Two bosons on a ring with a well

Two bosons (ħ = m = 1) move in the continuum on a ring of circumference 12, with −6 ≤ x ≤ 6, in the potential v(x) = −0.5χ[−0.25, 0.25], where χ is 1 on its interval and 0 elsewhere. They have the softened dipolar repulsion w(r) = 1/(r² + 1)^(3/2) along the chord r = (12/π)|sin(πΔx/12)|. E is the lowest level without flux. What does a flux Φ of half a quantum do?

Bounds, including those on w and one-particle levels, are rounded outwards (lower ones down, upper ones up). Tabulated gaps come from the printed numbers.

The lowest one-particle levels are:
Φ | orbital | free wavenumber | energy to first order in v | certified at least
0 | 1 | 0 | 0 − 0.0208 | −0.0344
0 | 2, 3 | ±(1/6)π | 0.1371 − 0.0208 ± 0.0206 | 0.0971, 0.1368
0 | 4, 5 | ±(1/3)π | 0.5483 − 0.0208 ± 0.0199 | 0.5090, 0.5473
½ | 1, 2 | ±(1/12)π | 0.0343 − 0.0208 ± 0.0208 | −0.0201, 0.0342
Dropping w gives E ≥ −2 × 0.0344 = −0.0688, and w ≥ w(12/π) ≥ 0.016 raises that to −0.0528.

A preliminary trial state gives E ≤ 0.04. Bazley's inequality w ≥ P[P(w + c)⁻¹P]⁻¹P − c holds for any projection P and shift c > 0. If P keeps the orbital products with energy under the cutoff 0.04 + c, all others stay at or above 0.04, and a finite matrix gives the bound. For the orbitals (1,1) alone, ⟨w⟩ ≈ 0.220 would become 1/8.253 − 0.05 ≈ 0.071 at c = 0.05. The cutoff 0.09 keeps (1,1) and (1,2), where 1/(w + 0.05) ≈ [[8.253, −2.589], [−2.589, 7.072]]. From unrounded entries and orbital energies, H becomes [[0.018, 0.050], [0.050, 0.173]], which gives 0.003. The best trial state's main configurations in the first eight orbitals have these uncertified weights.
orbitals | energy | in that matrix's lowest state | in the best trial state
(1,1) | −2 × 0.0344 = −0.0688 | 0.9193 | 0.7579
(1,2) | −0.0344 + 0.0971 = 0.0627 | 0.0807 | 0.1280
(2,2) | 2 × 0.0971 = 0.1942 | left out | 0.0724
(3,3) | 2 × 0.1368 = 0.2736 | left out | 0.0396
(4,4) | 2 × 0.5090 = 1.0180 | left out | 0.0008
(5,5) | 2 × 0.5473 = 1.0946 | left out | 0.0007
(3,5) | 0.1368 + 0.5473 = 0.6841 | left out | 0.0003
all others | – | under 0.0005 | 0.0003

Rayleigh–Ritz gives upper bounds, and gaps are relative to w's effect, 0.104.
c | cutoff | states | lower | upper | gap | time
0.05 | 0.09 | 2 | 0.003 | 0.104 | 97% | 40 ms
0.2 | 0.24 | 5 | 0.027 | 0.059 | 31% | 40 ms
1 | 1.04 | 13 | 0.0343 | 0.0363 | 1.9% | 40 ms
3 | 3.04 | 38 | 0.03485 | 0.03500 | 0.14% | 40 ms
10 | 10.04 | 123 | 0.0349070 | 0.0349157 | 0.0084% | 60 ms
So 0.0349070 ≤ E ≤ 0.0349157. Even without w, the enclosures of the orbital energies would leave a gap of 9.6×10⁻⁶. The trial state has ⟨w⟩ ≈ 0.0517 and largest natural occupations 1.708, 0.209, 0.080, 0.002.

The same method encloses the other state.
state | bound without w | main orbitals and weight | lower | upper | minus E
lowest level at Φ = ½ | −0.0402 | (1,2), 91% | 0.0851954 | 0.0852045 | [0.0502797, 0.0502975]
The flux raises the ground state by between 0.0502797 and 0.0502975.

Other repulsions give:
w | ground state at Φ = 0 | at Φ = ½ | shift
0.1/(r² + 1)^(3/2) | [−0.04867, −0.04865] | [−0.01177, −0.01175] | [0.03688, 0.03692]
0.25/(r² + 1)^(3/2) | [−0.02527, −0.02525] | [0.02444, 0.02446] | [0.04969, 0.04973]
0.5/(r² + 1)^(3/2) | [0.00181, 0.00183] | [0.05924, 0.05926] | [0.05741, 0.05745]
1.5/(r² + 1)^(3/2) | [0.05722, 0.05724] | [0.10468, 0.10469] | [0.04744, 0.04747]